Cutting a C₁₁H₁₁ radical with one heptagon into fragments: lower bounds in the extended Hubbard model

The molecule is C₁₁H₁₁, with the SMILES [CH2]C1=CC=CC(=C)C(C=C)=C1. Its 11 carbons, numbered in that order, have one π orbital each, and the 11 bonds are 1–2–…–7, 8–9–10, 2–11, 6–8 and 8–11. The Hamiltonian is H = −t Σ hᵢⱼ + U Σ nᵢ↑nᵢ↓ + V Σ (nᵢ − 1)(nⱼ − 1), where hᵢⱼ = Σσ (c†ᵢσ cⱼσ + h.c.) hops along a bond. Here t = 1, U = 6 and V = 1 on the bonds, so energies are in units of t.

We bound E₀, the lowest energy of this finite lattice model with 11 π electrons, using interacting pieces of at most seven atoms.

Bounds are rounded outwards (lower ones down, upper ones up). Gaps and percentages come from the printed numbers.

From above, the best determinant found gives −3.861 and a Lanczos vector of spin 1/2 over 213,444 determinants gives E₀ ≤ −5.121, with a hopping energy of −9.03. For a lower bound, put xᵢ = nᵢ − 1 and qᵢ = xᵢ²/2. Since Σxᵢ = 0, the on-site terms equal 6Σqᵢ, and any multiple μΣxᵢ can be subtracted. If H is cut into pieces, E₀ is at least the sum of their lowest eigenvalues, each taken over all electron numbers N and spins S (Anderson's bound).

Start with the stars (an atom and its neighbours). A piece that lies inside a larger one is dropped. Each term is shared equally among those of the eight pieces that contain it. Here μ = 0. Like pieces share a row.

piece | how many | N, S | energy ≥
−h₁₂ − (1/2)(h₂₃ + h₂,₁₁) + 6q₁ + 2(q₂ + q₃ + q₁₁) + x₁x₂ + (1/2)(x₂x₃ + x₂x₁₁) | 1 | 4, 1 | −1.3020
−(1/2)(h₂₃ + h₃₄) + 2(q₂ + q₃ + q₄) + (1/2)(x₂x₃ + x₃x₄) | 3 | 3, 1/2 | −0.7321
−(1/2)(h₂,₁₁ + h₈,₁₁) + 2(q₂ + q₁₁) + (3/2)q₈ + (1/2)(x₂x₁₁ + x₈x₁₁) | 1 | 3, 1/2 | −0.7733
−(1/2)(h₅₆ + h₆₈) − h₆₇ + 2(q₅ + q₆) + 6q₇ + (3/2)q₈ + (1/2)(x₅x₆ + x₆x₈) + x₆x₇ | 1 | 4, 1 | −1.3239
−(1/2)(h₆₈ + h₈₉ + h₈,₁₁) + 2(q₆ + q₁₁) + (3/2)q₈ + 3q₉ + (1/2)(x₆x₈ + x₈x₉ + x₈x₁₁) | 1 | 4, 1 | −0.9734
−(1/2)h₈₉ − h₉,₁₀ + (3/2)q₈ + 3q₉ + 6q₁₀ + (1/2)x₈x₉ + x₉x₁₀ | 1 | 3, 1/2 | −1.0489

So E₀ ≥ −1.3020 − 3×0.7321 − 0.7733 − 1.3239 − 0.9734 − 1.0489 = −7.6178. The pieces' ground states disagree: ⟨h₅₆⟩ is 0.70 in {5, 6, 7, 8} but 1.15 in {4, 5, 6} (the trial state has 0.67), and ⟨q₈⟩ is 0.036 in {8, 9, 10} but 0.157 in {6, 8, 9, 11} (the trial state has 0.088). Moving a little of a term to the piece where it contributes the higher energy raises the sum.

The next table tunes the shares, then adds a free-electron piece that spans the whole graph (its minimum is −Σ|one-electron levels|), and then lets overlapping pieces trade terms Sᵢ·Sⱼ, xᵢxⱼ and longer hops that cancel in the sum. Each entry has its own tuned μ. A linking piece is a bond that those rings miss, with its neighbours if that makes at most six.

pieces | how many | atoms in each | equal | tuned | free piece | trades | gap/hopping energy | seconds
bonds | 11 | 2 | −13.872 | −13.597 | −10.602 | −10.602 | 61% | 2.4
stars | 8 | 3–4 | −7.618 | −6.094 | −6.094 | −6.036 | 10% | 3.9
connected triples | 14 | 3 | −8.595 | −7.184 | −7.184 | −7.156 | 23% | 5.9
heptagons with linking pieces | 4 | 4–7 | −6.551 | −5.571 | −5.571 | −5.489 | 4.1% | 87
connected sets of four | 19 | 4 | −8.344 | −5.957 | −5.957 | −5.773 | 7.2% | 20
bonds with all their neighbours | 8 | 4–6 | −7.371 | −5.690 | −5.690 | −5.561 | 4.9% | 22

For the heptagons with linking pieces, the three steps remove 69%, 0% and 6% of the equal shares' gap.

Here is a whole certificate on the heptagons with linking pieces, with the shares from the column “tuned” rounded. Here μ = 0.05. A piece's slack is its mean in the trial state less its bound.

piece | copies | N, S | energy ≥ | slack
−h₁₂ − 0.45h₂₃ − 0.5h₂,₁₁ + 6q₁ + 5.5q₂ + 0.05q₃ − 0.05x₁ + x₁x₂ + 0.6x₂x₃ + 0.4x₂x₁₁ | 1 | 5, 1/2 | −1.023 | 0.077
−0.55(h₂₃ + h₈,₁₁) − 0.5h₂,₁₁ − (h₃₄ + h₄₅) − 0.45h₅₆ − 0.35h₆₈ + 0.5q₂ + 5.95q₃ + 6q₄ + 5.9q₅ + 0.15q₆ + 0.95q₈ + 5.35q₁₁ − 0.05(x₂ + x₃ + x₄ + x₅ + x₆ + x₈ + x₁₁) + 0.4x₂x₃ + 0.6x₂x₁₁ + x₃x₄ + x₄x₅ + 0.65x₅x₆ − 0.65x₆x₈ + 0.55x₈x₁₁ | 1 | 7, 1/2 | −2.174 | 0.232
−0.55h₅₆ − h₆₇ − 0.35h₆₈ + 0.1q₅ + 5.8q₆ + 6q₇ − 0.05x₇ + 0.35x₅x₆ + x₆x₇ + 0.8x₆x₈ | 1 | 5, 1/2 | −0.978 | 0.077
−0.3h₆₈ − (h₈₉ + h₉,₁₀) − 0.45h₈,₁₁ + 0.05q₆ + 5.05q₈ + 6(q₉ + q₁₀) + 0.65q₁₁ − 0.05(x₉ + x₁₀) + 0.85x₆x₈ + x₈x₉ + x₉x₁₀ + 0.45x₈x₁₁ | 1 | 5, 1/2 | −1.427 | 0.095

So E₀ ≥ −1.023 − 2.174 − 0.978 − 1.427 = −5.602. The slacks add up to 0.481, which is this certificate's gap, and 48% of that lies in the piece on {2, 3, 4, 5, 6, 8, 11}. The best entry in the table of all the cuts gives −5.489 ≤ E₀ ≤ −5.121.